Quantum bond vibrations in perylene, C₂₀H₁₂

In a Su–Schrieffer–Heeger model without Coulomb terms, 20 π electrons in all, each of spin ½, move on 20 carbon atoms, bonded along 1–2–3–4–5–6–7–8–9–10–1, 3–8, 7–19–20–11–12–13–14–15–16–17–18–19, 9–11, 15–20. The one-electron matrix h has −t on each of the 24 bonds, and each t is the coordinate of its own untruncated oscillator, with the potential (t − 1)²/κ and the quantum ω. In units of an unstrained bond's hopping, κ = 0.6 and ω = 0.2. Enclose the ground energy E, counted from the free oscillators' zero-point energy.

Bounds are rounded outwards (lower ones down, upper ones up), and both terms of a bond's energy are rounded so as to lower it. The tables' gaps come from the printed numbers.

At t = 1, det(x + h) = (x − 1)⁴(x + 1)⁴(x³ − 3x − 1)(x³ − 3x + 1)(x³ + 2x² − 5x − 9)(x³ − 2x² − 5x + 9). The occupied Hückel levels are −2.588, −2.182, −1.879, −1.594, −1.532, −1.000, −1.000, −1.000, −1.000, −0.347, which before rounding give −28.245. A Lewis structure that doubles 1–10, 2–3, 4–5, 6–7, 8–9, 11–20, 12–13, 14–15, 16–17, 18–19, at t = 1.6, gives E ≤ −10·2.6 = −26.

At any geometry the electrons' energy is at least −tr|X|, with X = h − μ, and tr|X| ≤ tr(A + XA⁻¹X)/2 for every matrix A > 0. That is quadratic in the t's, so H lies above a set of softened harmonic oscillators. For μ = 0 and a diagonal A, each atom adds −A/2. A bond gains −ct², with c the mean of 1/A on its two atoms, and its ground energy is −c/(1 − κc) + (ω/2)(√(1 − κc) − 1).
A = 2.2, as in McClelland's bound, gives E ≥ −20·1.1 − 24(0.625 + 0.0148) = −37.3552. Better, take A = 2 on the twelve atoms with two bonds and 2.4 on the eight atoms with three bonds:
eight bonds of type 2–2: c = 1/2, 1 − κc = 7/10, energy −0.7143 − 0.0164
eight bonds of type 2–3: c = 11/24, 1 − κc = 29/40, energy −0.6322 − 0.0149
eight bonds of type 3–3: c = 5/12, 1 − κc = 3/4, energy −0.5556 − 0.0134
So E ≥ −(12·2 + 8·2.4)/2 − 8·0.7307 − 8·0.6471 − 8·0.569 = −37.1744.

From above, relaxing the bonds to t = 1 + κp, with p the bond order, moves the levels to −3.44, −2.96, −2.55, −2.15, −2.14, −1.39, −1.36, −1.35, −1.35, −0.54, at an elastic cost of 5.119. From the unrounded levels, that determinant gives E ≤ −33.346, and mixing in states with one phonon and one electron–hole pair gives E ≤ −33.475 (40 ms). The unrounded levels' HOMO–LUMO gap goes from 0.695 to 1.089. The tables give upper minus lower bound relative to the upper bound's gain over Hückel, here 5.230. The choice A = |X|, with μ at the Fermi level, makes the inequality exact at one geometry. At the relaxed one its diagonal is 1.87, 1.76, 2.15, 1.76, 1.87, 1.77, 2.09, 2.09, 2.09, 1.77, 2.09, 1.77, 1.87, 1.76, 2.15, 1.76, 1.87, 1.77, 2.09, 2.09. The first two rows are worked above, and each later bound is a separate certificate with a full matrix A.
A | E ≥ | gap
a number | −37.3552 | 74%
by number of bonds | −37.1744 | 71%
|X| with every t ≈ 1.35 | −33.971 | 9.5%
|X| at the relaxed geometry | −33.887 | 7.9%
optimized (10 ms) | −33.875 | 7.6%

At the relaxed geometry the comparison potential touches the true one and is convex, so for classical nuclei that geometry is the global minimum (to 10⁻⁶ in energy). The optimized A leaves frequencies of 0.70 to 0.87 times ω. Against the determinant it loses 0.529, 2.2% of that in the potential's minimum and 97.8% in zero-point energy, while the phonon admixture gains 0.129. Uncertified:
bonds | Hückel p | relaxed t | mean t in the lower bound
1–2, 4–5, 13–14, 16–17 | 0.71 | 1.44 | 1.42
1–10, 5–6, 12–13, 17–18 | 0.63 | 1.36 | 1.37
2–3, 3–4, 14–15, 15–16 | 0.55 | 1.32 | 1.32
3–8, 15–20 | 0.53 | 1.33 | 1.32
6–7, 9–10, 11–12, 18–19 | 0.64 | 1.40 | 1.39
7–8, 8–9, 11–20, 19–20 | 0.53 | 1.31 | 1.31
7–19, 9–11 | 0.41 | 1.22 | 1.23

one change | range of relaxed t | E ≥, relaxed A | E ≥, optimized A | E ≤ | gap
ω = 0.03 | as above | −33.428 | −33.428 | −33.367 | 1.2%
ω = 0.3 | as above | −34.157 | −34.130 | −33.530 | 11%
ω = 0.5 | as above | −34.698 | −34.626 | −33.629 | 19%
ω = 1 | as above | −36.048 | −35.804 | −33.826 | 35%
κ = 0.1 | 1.04 to 1.07 | −29.201 | −29.200 | −29.121 | 9.0%
κ = 0.2 | 1.08 to 1.14 | −30.149 | −30.146 | −29.994 | 8.7%
κ = 0.3 | 1.12 to 1.22 | −31.090 | −31.085 | −30.866 | 8.4%
κ = 1.2 | 1.40 to 1.90 | −39.401 | −39.374 | −38.687 | 6.6%
κ = 1.5 | 1.47 to 2.15 | −42.137 | −42.105 | −41.299 | 6.2%